¹⁵N in the p1/2–s1/2–d5/2 shell model with a surface delta force

¹⁵N is modelled as one proton and two neutrons outside an inert ¹²C core, in the finite basis of the orbits 0p1/2, 1s1/2 and 0d5/2 at ε = 0, 3.1 and 3.9 MeV. They interact only through the surface delta force −4πA δ(Ω₁₂), with all radial integrals set to 1 and A = 0.6 MeV for pairs of isospin 0 and 0.8 MeV for isospin 1. Bound the ground-state energy E, the lowest of 76 levels.

After allowing for any numerical error, bounds are rounded outwards (lower ones down, upper ones up). Gaps come from the printed numbers.

Diagonal elements of the interaction V, in MeV:
p1/2–p1/2, J = 0, 1: −0.80, −0.60
p1/2–s1/2, J = 0, 1: −1.20, −0.80 (T = 0) and 0, −0.53 (T = 1)
p1/2–d5/2, J = 2, 3: −1.20, −0.69 (T = 0) and 0, −0.69 (T = 1)
s1/2–s1/2, J = 0, 1: −0.80, −0.60
s1/2–d5/2, J = 2, 3: −0.48, −1.20 (T = 0) and −0.96, 0 (T = 1)
d5/2–d5/2, J = 0…5: −2.40, −0.98, −0.55, −0.55, −0.23, −0.86
Between J = 0 pairs in p1/2, s1/2, d5/2, V ≈ [−0.80, −0.80, −1.39; −0.80, −0.80, −1.39; −1.39, −1.39, −2.40].

Average over all determinants of protons (p1/2)¹, neutrons (p1/2)². Pair counts times means of the unrounded V, isospin 0 then 1, are 1.5·(−0.600) + 1.5·(−0.800) for p1/2–p1/2. With Σε = 0, this centroid, which E can't exceed, is about −2.10.

H is the sum over 3 pairs of V + (ε₁ + ε₂)/2, whose lowest eigenvalues, with their (J, T), are at least −1.885 (0⁺, 1), −0.701 (1⁺, 0), 0.349 (0⁻, 0) and 0.749 (1⁻, 0). So E ≥ 3·(−1.885) ≥ −5.66.

Minimizing ⟨H⟩ over two-body density matrices that obey necessary conditions gives a lower bound. Coupled to good angular momentum, the matrix has 30 entries, with ⟨T²⟩ ≥ 3/4. D, Q and G require ⟨O†O⟩ ≥ 0 for O = aa, a†a† and a†a, and T1 and T2 require ⟨O†O + OO†⟩ ≥ 0 for a†a†a† and a†a†a, in blocks labelled by the rank, parity and isospin of O. Where a row's optimum clearly violates a block not yet imposed, one is named.
conditions | blocks, largest size | E ≥ | gap | violated eigenvalue | time
D | 16, 3 | −5.66 | 70% | G(1⁺, 0): −0.51 | 20 ms
DQ | 32, 3 | −5.65 | 69% | G(1⁺, 0): −0.50 | 30 ms
DG | 36, 3 | −3.27 | 9.8% | T2(3/2⁻, 1/2): −0.0099 | 40 ms
DQG | 52, 3 | −3.27 | 9.8% | T2(3/2⁻, 1/2): −0.0099 | 50 ms
+T1 | 75, 8 | −3.27 | 9.8% | T2(3/2⁻, 1/2): −0.010 | 90 ms
+T2 | 102, 24 | −3.14 | 6.5% | – | 0.2 s
From above, Hartree–Fock (70 ms) gives −2.09 and diagonalization in the better parity sector (33 states, 8 ms) gives −2.88. So −3.14 ≤ E ≤ −2.88 MeV, with the lower bound from the +T2 row, whose own certificate isn't printed. Gaps to that upper bound are shares of 4.00 MeV, the depth of V's lowest eigenvalue.

In the trial state, the DQG certificate's squares make up its gap of 0.39 MeV (G 76%, D 24%). Of its 20 G blocks, these matter most. Listed, from unrounded values, are the lowest eigenvalue at the DQ optimum, the MeV lost if the block is dropped, its squares' value in the trial state, and the main transitions in its leading square.
block | eigenvalue | loss | value | transitions
(1⁺, 0) | −0.50 | 0.15 | 0.18 | 67% d5/2→d5/2, 27% s1/2→s1/2, 6% p1/2→p1/2
(3⁻, 0) | −0.13 | 0.094 | 0.05 | 96% d5/2→p1/2, 4% p1/2→d5/2
(1⁻, 0) | −0.16 | 0.032 | 0.04 | 94% s1/2→p1/2, 6% p1/2→s1/2
(3⁺, 0) | −0.07 | 0.012 | 0.02 | 89% d5/2→d5/2, 7% d5/2→s1/2, 4% s1/2→d5/2

The orbits' occupations (uncertified), and the number of pairs in the fullest J = 0 isotriplet, with I the total spin:
optimum | p1/2 | s1/2 | d5/2 | pairs | ⟨I²⟩
DQ | 2.00 | 0.31 | 0.69 | 3.00 | −7.8
DQG | 2.63 | 0.12 | 0.25 | 1.71 | 0.007
+T1 | 2.61 | 0.13 | 0.26 | 1.70 | 0.007
+T2 | 2.57 | 0.13 | 0.30 | 1.71 | 0.1
Hartree–Fock | 3.00 | 0 | 0 | 1.50 | 0.8
diagonalization | 2.74 | 0.08 | 0.17 | 1.43 | 0.8
The +T2 optimum is still no state, as an odd number of nucleons has ⟨I²⟩ ≥ 3/4.

The lowest level of each of these spins, with the same H, has these two lower bounds and upper bound:
I | DQG | +T2 | E ≤
1/2 | −3.19 | −3.06 | −2.88
3/2 | −2.74 | −2.40 | 1.27
5/2 | −1.65 | −1.21 | 0.79
7/2 | 0.12 | 0.51 | 1.90
9/2 | 2.48 | 2.75 | 5.93
11/2 | 5.38 | 5.57 | 5.58
13/2 | 10.07 | 10.07 | 10.08
Above the I = 1/2 level, I = 5/2 lies at 1.67 to 3.85, I = 3/2 lies at 0.48 to 4.33 and I = 7/2 lies at 3.39 to 4.96 MeV, and I = 9/2, 11/2 and 13/2 lie above it too.